Stability against breakup of charges (+3, −1, +1, −1, −2) of masses (5, 1.5, 1, 1, 1)

Five point charges move in continuous three-dimensional space, with H = Σ pᵢ²/2mᵢ + Σᵢ<ⱼ qᵢqⱼ/rᵢⱼ and ħ = 1. Particles 1 to 5 have charges +3, −1, +1, −1, −2 and masses 5, 1.5, 1, 1, 1. E is the bottom of the spectrum, at zero total momentum. Labels such as 12 name groups of particles. Is there a bound state, and by how much?

All bounds are rounded outwards (lower ones down, upper ones up). Percentages come from the printed numbers and, except the first trial function's, are rounded down.

By the HVZ theorem the continuum starts at the lowest breakup into two fragments. A trial energy proves binding only against lower bounds on those. A fragment with no attraction counts as 0, and a pair with attraction −g/r and ν = 1/mᵢ + 1/mⱼ has −g²/(2ν). Triples are bounded below by a verified local energy (Barta) or by their pairs, and quadruples by a splitting into triples. Upper bounds come from Gaussians or from their own breakups. Rounded outwards:
12: g = 3, ν = 13/15, energy [−5.19231, −5.19230]
14: g = 3, ν = 1.2, energy −3.75
15: g = 6, ν = 1.2, energy −15
23: g = 1, ν = 5/3, energy −0.3
34: g = 1, ν = 2, energy −0.25
35: g = 2, ν = 2, energy −1
123: [−5.20184, −5.19230], not shown to be below its pair 12
124: [−7.33632, −7.29130], at least 40% below its pair 12
125: [−15.98320, −15.94633], at least 6.3% below its pair 15
134: [−3.75560, −3.75000], not shown to be below its pair 14
135: [−15.02240, −15.00000], not shown to be below its pair 15
145: [−15.58864, −15.54683], at least 3.6% below its pair 15
234: [−0.30165, −0.30022], at least 0.073% below its pair 23
235: [−1.00154, −1.00000], not shown to be below its pair 35
345: [−1.00136, −1.00000], not shown to be below its pair 35
1234: [−7.31404, −7.29130]
1235: [−16.05843, −15.94656]
1245: [−16.08559, −15.94633]
1345: [−15.64590, −15.54698]
2345: [−1.00174, −1.00000]

The breakups are:
fragments | their charges | energy
125 + 34 | 0, 0 | [−16.23320, −16.19633]
1235 + 4 | +1, −1 | [−16.05843, −15.94656]
1245 + 3 | −1, +1 | [−16.08559, −15.94633]
145 + 23 | 0, 0 | [−15.88864, −15.84683]
1345 + 2 | +1, −1 | [−15.64590, −15.54698]
234 + 15 | −1, +1 | [−15.30165, −15.30022]
135 + 24 | +2, −2 | [−15.02240, −15.00000]
124 + 35 | +1, −1 | [−8.33632, −8.29130]
1234 + 5 | +2, −2 | [−7.31404, −7.29130]
345 + 12 | −2, +2 | [−6.19367, −6.19230]
123 + 45 | +3, −3 | [−5.20184, −5.19230]
235 + 14 | −2, +2 | [−4.75154, −4.75000]
134 + 25 | +3, −3 | [−3.75560, −3.75000]
2345 + 1 | −3, +3 | [−1.00174, −1.00000]
245 + 13 | −4, +4 | 0
The lowest is 125 + 34.

A first trial function is exp(−Σ aᵢⱼrᵢⱼ²), with a₁₂ = 0.56, a₁₄ = 0.012, a₁₅ = 7.0, a₂₃ = 0.0024, a₃₄ = 0.067, a₃₅ = 0.0019 and the rest zero. Its kinetic energy is (3/2)Σaν ≈ (3/2)(0.56 × 13/15 + 0.012 × 1.2 + 7.0 × 1.2 + 0.0024 × 5/3 + 0.067 × 2 + 0.0019 × 2) ≈ 13.56. Each ⟨1/r⟩ is √(8/(πΩ)), where Ω is the pair's resistance in a network of conductances aᵢⱼ: Ω₁₂ = 1.779, Ω₁₃ = 69.13, Ω₁₄ = 62.38, Ω₁₅ = 0.1428, Ω₂₃ = 70.31, Ω₂₄ = 63.66, Ω₂₅ = 1.922, Ω₃₄ = 14.25, Ω₃₅ = 69.23, Ω₄₅ = 62.49. The potential energy is −3 × 1.196 + 3 × 0.1919 − 3 × 0.2020 − 6 × 4.223 − 0.1903 + 0.2000 + 2 × 1.151 − 0.4227 − 2 × 0.1918 + 2 × 0.2019 ≈ −27.05. The total, about −13.49, is 17% short of −16.23320.

Sums of such Gaussians, with every aᵢⱼ locally optimized as a random search adds terms, under a growing cap on their widths, give in ball arithmetic the upper bounds U. Margins are relative, and rounded down.
Gaussians | U | margin below −16.23320 | below −16.19633 (no proof) | seconds
1 | −13.506 | −16.9% | −16.7% | 0.07
4 | −15.884 | −2.16% | −1.93% | 0.3
12 | −16.133 | −0.618% | −0.392% | 0.9
35 | −16.18977 | −0.268% | −0.0406% | 1.9
100 | −16.19625 | −0.228% | −4.94×10⁻⁴% | 5.6
300 | −16.19657 | −0.226% | 0.00148% | 29

The best U is 2.4×10⁻⁴ below the fragments' own upper bound, but two upper bounds prove nothing. Binding stays unproved until 125 + 34 can be shown to lie above −16.19657. A separate splitting of H into triples gives E ≥ −16.629, so the binding energy is at most 0.433.

In the last trial state (⟨1/r⟩ is rounded so as to raise the energy, and ⟨r⟩ is uncertified):
pairs | qᵢqⱼ | ⟨1/r⟩ | ⟨r⟩ | ⟨r⟩ of the pair alone
12 | −3 | 1.9743 | 0.831 | 0.433
13 | +3 | 0.0070336 | 181 | –
14 | −3 | 0.0070336 | 181 | 0.600
15 | −6 | 4.8567 | 0.312 | 0.300
23 | −1 | 0.0070334 | 181 | 2.50
24 | +1 | 0.0070336 | 181 | –
25 | +2 | 1.5853 | 0.906 | –
34 | −1 | 0.49999 | 3.00 | 3.00
35 | −2 | 0.0070335 | 181 | 1.50
45 | +2 | 0.0070336 | 181 | –